Weighted clusters for the spin-1/2 XXZ model on the triangular kagome lattice with the short diagonals of its dodecagons, J = (1, 1, 1, 1), Δ = 2

Spins 1/2 sit on the infinite triangular kagome lattice with the short diagonals of its dodecagons. Its 2D cell has nine sites (A1 to A3, B1 to B6), and B1(0,−1) is B1 shifted by (0,−1) cells. Each cell's 30 bonds form four symmetry classes:
class 1, J₁ = 1: A1–B1(0,−1), A1–B3(1,−1), A1–B4, A1–B6, A2–B1, A2–B2, A2–B4, A2–B5, A3–B2, A3–B3, A3–B5(−1,0), A3–B6 (making a connected net)
class 2, J₂ = 1: B1–B3(1,0), B1–B5, B2–B4, B2–B6, B3–B5(−1,0), B4–B6 (making triangles)
class 3, J₃ = 1: A1–A2, A1–A2(0,−1), A1–A3, A1–A3(1,−1), A2–A3, A2–A3(1,0) (short diagonals, making a connected net)
class 4, J₄ = 1: B1–B2, B1–B6(0,1), B2–B3, B3–B4(−1,1), B4–B5, B5–B6(1,0) (short diagonals, making hexagons)
H = Σ J (SˣᵢSˣⱼ + SʸᵢSʸⱼ + Δ SᶻᵢSᶻⱼ) counts each bond once, with Δ = 2 and ħ = 1. Bound the ground-state energy per site, e.

Bounds are rounded outwards (lower ones down, upper ones up). Gaps and percentages come from the printed numbers.

Let t₁, t₂, t₃, t₄ be the means of ⟨SˣSˣ + SʸSʸ⟩ over each class and z₁, z₂, z₃, z₄ those of ⟨SᶻSᶻ⟩ over each class. Then e = (4/3)t₁ + (2/3)t₂ + (2/3)t₃ + (2/3)t₄ + (8/3)z₁ + (4/3)z₂ + (4/3)z₃ + (4/3)z₄. One bond splits by its total Sᶻ, with levels −1, 0, 0.5. Term by term, e ≥ −(10/3) × 1 > −3.3334.

Any state bounds e from above. These repeat a unit along the given cell vectors, perhaps with commuting or disjoint gates on top, so that interval arithmetic can evaluate them on the infinite lattice.
optimized unit | repeated by | e ≤
nine unentangled spins | (1,0) (0,1) | −0.6481
nine spins with 30 commuting gates exp(−iθSᶻSᶻ), one a bond, in local axes | (1,0) (0,1) | −0.7677
one 16-site and one 11-site cluster | (1,1) (1,−2) | −0.7591
one 16-site and one 11-site cluster joined by five 4-site and one 2-site gate | (1,0) (1,−3) | −0.7910

For Anderson's cluster bound, spread one cell's total couplings, 12 for t₁, 6 for t₂, 6 for t₃, 6 for t₄, 24 for z₁, 12 for z₂, 12 for z₃ and 12 for z₄, over the matching terms in a cluster, to make an operator W. Averaged over its symmetry copies, ⟨W⟩ = 9e in the ground state, so e ≥ λ/9 for its lowest eigenvalue λ. The weights can be tuned, and other terms added with weights that cancel over equivalent places, since neither changes that average. These are five of 38 clusters tried with tuned weights, each the best trade-off of bound and simplicity in its size range, except IV, picked as a weaker contrast:
I, a class-3 triangle with four of its 15 neighbours: A1, A2, A3, B2, B4, B6, B1
II, a class-3 triangle with six of its 15 neighbours: A1, A2, A3, B2, B4, B6, B1, B5, B3
III, a triangle with its nine neighbours: B1, A1(0,1), B3(1,0), B5, A2, A3(1,0), B4(0,1), B6(0,1), A2(0,1), A3(0,1), B2, B2(1,0)
IV, a class-3 triangle with nine of its 15 neighbours: A1, A2, A3, B2, B4, B6, B1, B3, B5, B1(0,−1), B5(−1,0), B3(1,−1)
V, a class-2 triangle with its nine neighbours and two further sites: B1, B5, B3(1,0), A1(0,1), A2, A3(1,0), B4, B6(1,0), B2, B2(1,0), B4(0,1), B6(0,1), A2(0,1), A3(0,1)

The table has certified lower bounds on e, with the number of free weights in brackets. The gap is from a row's best bound to the best trial state's energy, relative to that energy's magnitude, 0.7910.
cluster | sites | bonds by class | equal weights | tuned weights | added pair terms | added four-site terms | gap | seconds
I | 7 | 7+3+3+1 | −1.2707 | −1.0526 (20) | −1.0518 (24) | −1.0141 (142) | 28% | 0.6
II | 9 | 9+4+3+3 | −1.1015 | −0.9541 (30) | −0.9466 (50) | not run | 20% | 1
III | 12 | 12+4+6+4 | −1.1303 | −0.9105 (22) | −0.8961 (38) | not run | 13% | 6
IV | 12 | 12+6+3+6 | −1.0460 | −0.9234 (4) | none free | not run | 17% | 1
V | 14 | 14+6+6+6 | −1.0781 | −0.8964 (28) | −0.8886 (60) | not run | 12% | 29
On V, tuned weights close 63% of the gap from −1.0781 and added pair terms 2.7%.

Number the sites of IV from 1 to 12. Each row's terms share its weight evenly.
for | terms | equal weight | mean in a ground state of that W | tuned weight
t₁ | 1–5, 1–6, 2–4, 2–5, 3–4, 3–6 | 6 | −0.129 | 8.97
t₁ | 1–10, 1–12, 2–7, 2–9, 3–8, 3–11 | 6 | −0.034 | 3.03
t₂ | 4–5, 4–6, 5–6 | 3 | −0.090 | 6.78
t₂ | 7–9, 8–11, 10–12 | 3 | −0.348 | −0.78
t₃ | 1–2, 1–3, 2–3 | 6 | −0.163 | 6
t₄ | 4–7, 4–8, 5–9, 5–12, 6–10, 6–11 | 6 | −0.159 | 6
z₁ | 1–5, 1–6, 2–4, 2–5, 3–4, 3–6 | 12 | −0.075 | 14.57
z₁ | 1–10, 1–12, 2–7, 2–9, 3–8, 3–11 | 12 | −0.010 | 9.43
z₂ | 4–5, 4–6, 5–6 | 6 | −0.069 | 12.93
z₂ | 7–9, 8–11, 10–12 | 6 | −0.213 | −0.93
z₃ | 1–2, 1–3, 2–3 | 12 | −0.082 | 12
z₄ | 4–7, 4–8, 5–9, 5–12, 6–10, 6–11 | 12 | −0.125 | 12
Equal weights let z₂ be −0.213 on 7–9 but −0.069 on the equivalent 4–5. Tuning gives these two terms the weights −0.31 and 4.3, and both means become −0.075 in a mixture of the tuned W's lowest states. For total Sᶻ = 0, 1, 2, 3, 4, W's lowest levels are −8.3101, −8.3103, −7.9659, −7.3297, −3.5129, and no other sector goes below the least of them. With these rounded weights, interval Cholesky factorization proves W ≥ −8.3103, so e ≥ −0.9234.

The best lower bound is the table's entry for V with added pair terms, whose certificate isn't printed. So −0.8886 ≤ e ≤ −0.7910, which is 0.1429 to 0.2405 below the unentangled state's −0.6481.
uncertified mean | optimum of cluster V | best trial state | difference × coefficient in e
t₁ | −0.0859 | −0.0938 | −0.0105
t₂ | −0.1178 | −0.1045 | 0.0089
t₃ | −0.1187 | −0.0715 | 0.0315
t₄ | −0.1828 | −0.1036 | 0.0528
z₁ | −0.0548 | −0.0729 | −0.0483
z₂ | −0.0743 | −0.0738 | 0.0007
z₃ | −0.0750 | −0.0684 | 0.0088
z₄ | −0.1121 | −0.0717 | 0.0539
The last column adds up to 0.0978, which differs from cluster V's gap of 0.0976 owing to rounding.

Retuning cluster III, without added terms, at other values of Δ gives these bounds, beside some of its uncertified means:
Δ | e ≥ | z₁ | z₂ | z₃ | z₄
0.5 | −0.5660 | −0.05 | −0.06 | −0.06 | −0.08
1 | −0.6722 | −0.06 | −0.07 | −0.06 | −0.09
1.5 | −0.7883 | −0.06 | −0.07 | −0.07 | −0.10
2.5 | −1.0365 | −0.06 | −0.08 | −0.08 | −0.10
3 | −1.1653 | −0.06 | −0.08 | −0.08 | −0.11
4 | −1.4284 | −0.07 | −0.08 | −0.08 | −0.11
Used as a trial state at another Δ, the original ground state has energy e + ((4/3)z₁ + (2/3)z₂ + (2/3)z₃ + (2/3)z₄)(Δ − 2), which can't be below that row's bound. Since e ≤ −0.7910, Δ = 4 gives (4/3)z₁ + (2/3)z₂ + (2/3)z₃ + (2/3)z₄ ≥ (−1.4284 + 0.7910)/2 ≥ −0.319 and Δ = 0.5 gives (4/3)z₁ + (2/3)z₂ + (2/3)z₃ + (2/3)z₄ ≤ (−0.5660 + 0.7910)/(−1.5) ≤ −0.150.